Sums of squares for the gap of a 5-state chain with a matrix-product ground state

On an infinite chain with the states |0⟩, |1⟩, |2⟩, |3⟩, |4⟩, Ω has amplitudes ⋯A(s₁)A(s₂)⋯, where
A(0) = [[0,1,0], [0,0,−1], [−2,0,0]]
A(1) = [[0,0,1], [−1,0,0], [0,3,0]]
A(2) = [[0,0,1], [1,0,0], [0,2,0]]
A(3) = [[0,2,0], [0,0,2], [2,0,0]]
A(4) = [[1,0,0], [0,2,0], [0,0,1]]
In H = Σhᵢ, each h = 3P₁ + 2P₂ + 2P₃ acts on 2 adjacent sites. The P's project on the spans of these vectors:
P₁: |00⟩ + |03⟩ + 2|24⟩ − |33⟩ + |42⟩; |00⟩ − |30⟩ − |33⟩ + 2|41⟩ + |42⟩; 2|00⟩ + |03⟩ + |14⟩ − |24⟩ + |30⟩ + 2|42⟩; |00⟩ + |14⟩ + |24⟩ − |30⟩ − 3|42⟩; 2|00⟩ − 2|14⟩ + 2|24⟩ + |30⟩ + |33⟩ + 2|41⟩ − 2|42⟩
P₂: |01⟩ + |02⟩ − |20⟩ + |31⟩; |01⟩ − |02⟩ − |20⟩ − |23⟩ + |32⟩; |02⟩ + |10⟩ + |13⟩ + |20⟩ + |44⟩; 2|01⟩ + |23⟩ − |32⟩ + 2|44⟩; |01⟩ + |10⟩ − |13⟩ + 3|23⟩ − |44⟩; |01⟩ − 3|10⟩ + 2|20⟩ − |23⟩ + |32⟩ − |44⟩
P₃: |04⟩ − 2|11⟩ + |21⟩ + |40⟩; |04⟩ − |22⟩ + |34⟩ − 2|40⟩ − |43⟩; |04⟩ + |11⟩ + |12⟩ − |21⟩ − 2|34⟩ + 2|43⟩; 2|04⟩ − |11⟩ − |12⟩ + 2|22⟩ − |40⟩ − |43⟩; |11⟩ + |12⟩ + |21⟩ + |22⟩ − 2|34⟩ − 2|40⟩
Bound the bulk gap Δ.

All bounds are rounded outwards (lower ones down, upper ones up). The percentage width comes from the printed bounds, as does the percentage after “at least”, which is rounded down.

The entries of A(s₁)A(s₂) give the 2-site states that occur in Ω:
(1,1): −|01⟩ + |02⟩ − 2|10⟩ + 2|13⟩ − 2|20⟩ + 2|23⟩ − 2|31⟩ + 2|32⟩ + |44⟩
(1,2): 2|04⟩ + 3|11⟩ + 2|12⟩ + 3|21⟩ + 2|22⟩ + 4|34⟩ + |40⟩ + 2|43⟩
(1,3): −|00⟩ + 2|03⟩ + |14⟩ + |24⟩ − 2|30⟩ + 4|33⟩ + |41⟩ + |42⟩
(2,1): 2|00⟩ − 2|03⟩ − |14⟩ + |24⟩ − 4|30⟩ + 4|33⟩ − 2|41⟩ + 2|42⟩
(2,2): −3|01⟩ − 2|02⟩ − |10⟩ − 2|13⟩ + |20⟩ + 2|23⟩ + 6|31⟩ + 4|32⟩ + 4|44⟩
(2,3): −|04⟩ − |11⟩ − |12⟩ + |21⟩ + |22⟩ + 2|34⟩ − 2|40⟩ + 4|43⟩
(3,1): −2|04⟩ − 3|11⟩ + 3|12⟩ − 2|21⟩ + 2|22⟩ + 2|34⟩ − 2|40⟩ + 2|43⟩
(3,2): −2|00⟩ − 4|03⟩ + 6|14⟩ + 4|24⟩ + 2|30⟩ + 4|33⟩ + 3|41⟩ + 2|42⟩
(3,3): −2|01⟩ − 2|02⟩ − 3|10⟩ + 6|13⟩ − 2|20⟩ + 4|23⟩ + 2|31⟩ + 2|32⟩ + |44⟩
They span 9 of 25 dimensions. Products of length 2 span all 3×3 matrices and 3 sites have exactly 9 zero-energy states. So on any longer stretch those differ only by their end indices, and Ω is the infinite chain's only one.

The transfer map E(X) = ΣA(s)XA(s)ᵀ is [[1,5,2], [2,4,5], [8,13,1]] on X₁₁,X₂₂,X₃₃ and [[2,3,0], [−1,2,6], [2,5,1]] on X₁₂,X₂₃,X₃₁ (likewise transposed). From (x − 13)(x² + 7x + 9)(x³ − 5x² − 19x + 17)² = 0 its top eigenvalue is λ = 13, with left eigenvector L = diag(1, 2, 1) and right R = diag(43, 64, 98). The next in modulus is 7.29, so the correlation length is 1.73.

One site has density matrix [[432,0,0,−436,0], [0,760,396,0,0], [0,396,440,0,0], [−436,0,0,1212,0], [0,0,0,0,653]]/3497. A single mode Σₓe^(ikx)(Oₓ − ⟨O⟩)Ω is orthogonal to Ω, so Δ is at most its energy f/S, where f and S are the Fourier sums over all x of ⟨O₀†HOₓ⟩ and of the connected Cₓ = ⟨O₀†Oₓ⟩. Cₓ and S come from unrounded values. The 9 best distinct bounds from the |s⟩⟨t|, with k the best multiple of π/2 or π/3 for each O:
O | ⟨O⟩ | C₀, C₁, C₂ | f | k | S | Δ ≤
|1⟩⟨0| | 0 | 432/3497, 0.0233, 0.00322 | 0.260 + 0.0303 cos k | 0 | 0.174 | 1.67
|1⟩⟨1| | 0.217 | 0.170, −0.0217, 0.0104 | 0.405 − 0.00815 cos k | π | 0.250 | 1.66
|1⟩⟨2| | 0.113 | 0.113, −0.0144, 0.00574 | 0.248 − 0.0262 cos k | π | 0.161 | 1.71
|1⟩⟨4| | 0 | 653/3497, 0.0313, 0.00316 | 0.397 − 0.00164 cos k | 0 | 0.269 | 1.47
|3⟩⟨1| | 0 | 760/3497, −0.0117, 0.00557 | 0.397 − 0.0927 cos k | 0 | 0.211 | 1.45
|3⟩⟨2| | 0 | 440/3497, 0.0436, 0.0168 | 0.2362 + 0.07758 cos k | 0 | 0.2933 | 1.07
|3⟩⟨3| | 0.347 | 0.226, −0.0328, 0.0161 | 0.570 + 0.0308 cos k | π | 0.348 | 1.55
|3⟩⟨4| | 0 | 653/3497, 0.0495, 0.0179 | 0.2820 + 0.03410 cos k | 0 | 0.3783 | 0.836
|4⟩⟨2| | 0 | 440/3497, 0.0172, 2/169 | 0.366 − 0.0238 cos k | 0 | 0.213 | 1.61
Optimizing a plane wave of one tensor B that replaces the A's on 1, 2, 3 sites (36, 180, 900 parameters, 5 s) gives Δ ≤ 0.170, 0.139, 0.136 at k = 0.

Lower bounds. Let εₘ be the least nonzero level of m consecutive terms with open ends. Terms more than 1 apart commute, so their products are ≥ 0, and ‖h‖ ≤ 3. Squaring the block and adding its translates, as Knabe did, then gives Δ ≥ (mεₘ − 3)/(m − 1), which no length below makes positive. More flexibly, a semidefinite program makes Σᵢⱼhᵢhⱼ/(m − |i − j|) − γΣhᵢ/m + Y⊗1 − 1⊗Y ≥ 0 on the block, where Y acts on the excited states of m − 1 terms, within each class of strings that they connect. Over all translates Y cancels and only distant products are missing, so H² ≥ γH and Δ ≥ γ.
m | largest matrix | εₘ ≥ | unknowns in Y | γ | seconds
2 | 42 | 0.2999 | 51 | fails (≈ −1.2) | 0.04
3 | 209 | 0.2486 | 2301 | 0.0249 | 5

What mattered at m = 3. Each version of that inequality is limited by a worst block state (uncertified), whose products at distance 0, 1, … add up to about the best γ, in units of its energy. With Y = 0 it has 18, 51, 31% of its energy on successive terms, whereas Y forces equal shares.
version | % of its energy in the leading parts of h | products by distance | γ
Y = 0 | P₂: 43, P₁: 34, P₃: 23 | 2.342, −3.164, 0.142 | none
no products beyond distance 1 | P₂: 39, P₁: 37, P₃: 24 | 2.367, −3.045 | none
full | P₂: 38, P₁: 35, P₃: 27 | 2.3496, −2.5482, 0.2235 | 0.0249
The best trial state puts 31, 37, 32% of its energy in P₁, P₂, P₃.

So 0.0249 ≤ Δ ≤ 0.136, a width of 82% of the upper bound. The level ε₃ exceeds Δ by at least 82%. A ring of 6 sites has gap 0.132 (uncertified).